Ground-state phase diagram of the Ising model on the triangular lattice

The infinite triangular lattice consists of the integer points (x, y), with metric R² = x² + xy + y². Each site has a spin σ = ±1, and H = Σ J σᵢσⱼ + Σ Y σᵢσⱼσₖσₗ, counting each pair once, with couplings labelled by symmetry class. Y acts on every image of the centred triangle (1,−1), (−1,0), (0,0), (0,1) (2 per site).

class | R² | example | pairs per site
1 | 1 | (0,0) to (1,0) | 3
2 | 3 | (0,0) to (1,1) | 3

Bound the ground-state energy per site, E₀, for all real J₁, J₂ and Y.

With spatial averages C = ⟨σᵢσⱼ⟩ and U = ⟨σᵢσⱼσₖσₗ⟩, the energy per site is E = 3J₁C₁ + 3J₂C₂ + 2YU. An inequality that holds in every state of a small cluster can be averaged over all the cluster's symmetry images. That makes it a linear constraint on these moments in any configuration, periodic or not. Below, a, b, c, … are the values on a cluster's sites, in order, and brackets give the classes of their pairs.

On the equilateral triangle a (0,0), b (1,0), c (0,1) [all pairs in class 1], ⟨(a+b+c)²⟩ = 3 + 6C₁ ≥ 1, as the sum is odd, so L₁ = 1 + 3C₁ ≥ 0.
On the centred triangle a (1,−1), b (−1,0), c (0,0), d (0,1), add these lines, whose means follow the arrows:
  −(ac + bc + cd) → −3C₁
  −(ab + ad + bd) → −3C₂
  3abcd → 3U
Over 2⁴ states the least sum is −3, so L₂ = 1 − C₁ − C₂ + U ≥ 0.
On the sites of L₂, add:
  ac + bc + cd → 3C₁
  −(ab + ad + bd) → −3C₂
  −3abcd → −3U
Over 2⁴ states the least sum is −3, so L₃ = 1 + C₁ − C₂ − U ≥ 0.
On the centred triangle a (1,−1), b (−1,0), c (0,0), d (0,1) [ac, bc, cd in class 1; ab, ad, bd in 2; abcd in U], ⟨(1−a)(1−b)(1+c)(1−d) + (1+a)(1+b)(1−c)(1+d)⟩ = 2 − 6C₁ + 6C₂ − 2U, so L₄ = 1 − 3C₁ + 3C₂ − U ≥ 0.
On the sites of L₄, ⟨(1−a)(1−b)(1−c)(1−d) + (1+a)(1+b)(1+c)(1+d)⟩ = 2 + 6C₁ + 6C₂ + 2U, so L₅ = 1 + 3C₁ + 3C₂ + U ≥ 0.

These enclose a polytope with 5 vertices. As E is linear, its least value at a vertex bounds E₀ from below.

vertex | k with Lₖ = 0 | C₁ | C₂ | U | E
I | 2, 3, 4 | 1 | 1 | 1 | 3J₁ + 3J₂ + 2Y
II | 1, 3, 4, 5 | −1/3 | −1/3 | 1 | 2Y − J₁ − J₂
III | 1, 2, 3 | −1/3 | 1 | −1/3 | (9J₂ − 3J₁ − 2Y)/3
IV | 2, 4, 5 | 1/3 | −1/3 | −1 | J₁ − J₂ − 2Y
V | 1, 2, 5 | −1/3 | 1/3 | −1 | J₂ − J₁ − 2Y

Periodic structures realize these:
I: σ = +1 everywhere.
II: σ = −1 only where y ≡ 0 mod 2 (2-site cell).
III: σ = −1 only where x − y ≡ 0 mod 3 (3-site √3×√3 cell).
IV: σ = −1 only where y ≡ 0, 1 mod 4 (4-site cell).
V: σ = −1 only where x − y ≡ 0, 1 mod 4 (4-site cell).

As all 5 are realized, the bound is always exact. A realized vertex is a ground state wherever no adjacent vertex (in brackets) is lower:
I: J₁ + J₂ ≤ 0 (II), 3J₁ + 2Y ≤ 0 (III), J₁ + 2J₂ + 2Y ≤ 0 (IV).
II: J₁ + J₂ ≥ 0 (I), 3J₂ ≥ 2Y (III), J₁ ≥ 2Y (IV), J₂ ≥ 2Y (V).
III: 3J₁ + 2Y ≥ 0 (I), 2Y ≥ 3J₂ (II), 3J₂ + 2Y ≤ 0 (V).
IV: J₁ + 2J₂ + 2Y ≥ 0 (I), 2Y ≥ J₁ (II), J₂ ≥ J₁ (V).
V: 2Y ≥ J₂ (II), 3J₂ + 2Y ≥ 0 (III), J₁ ≥ J₂ (IV).

The last table starts from the box in which each moment has its own range, and admits the Lₖ by cluster size. It counts the region's vertices and those that a structure realizes. The searches whose results were kept took 0.03 s, with candidate clusters and inequalities already listed.

inequalities | vertices | realized | relative volume
none | 8 | 1 | 8.10
up to 3 sites | 8 | 1 | 5.40
up to 4 sites | 5 | 5 | 1.00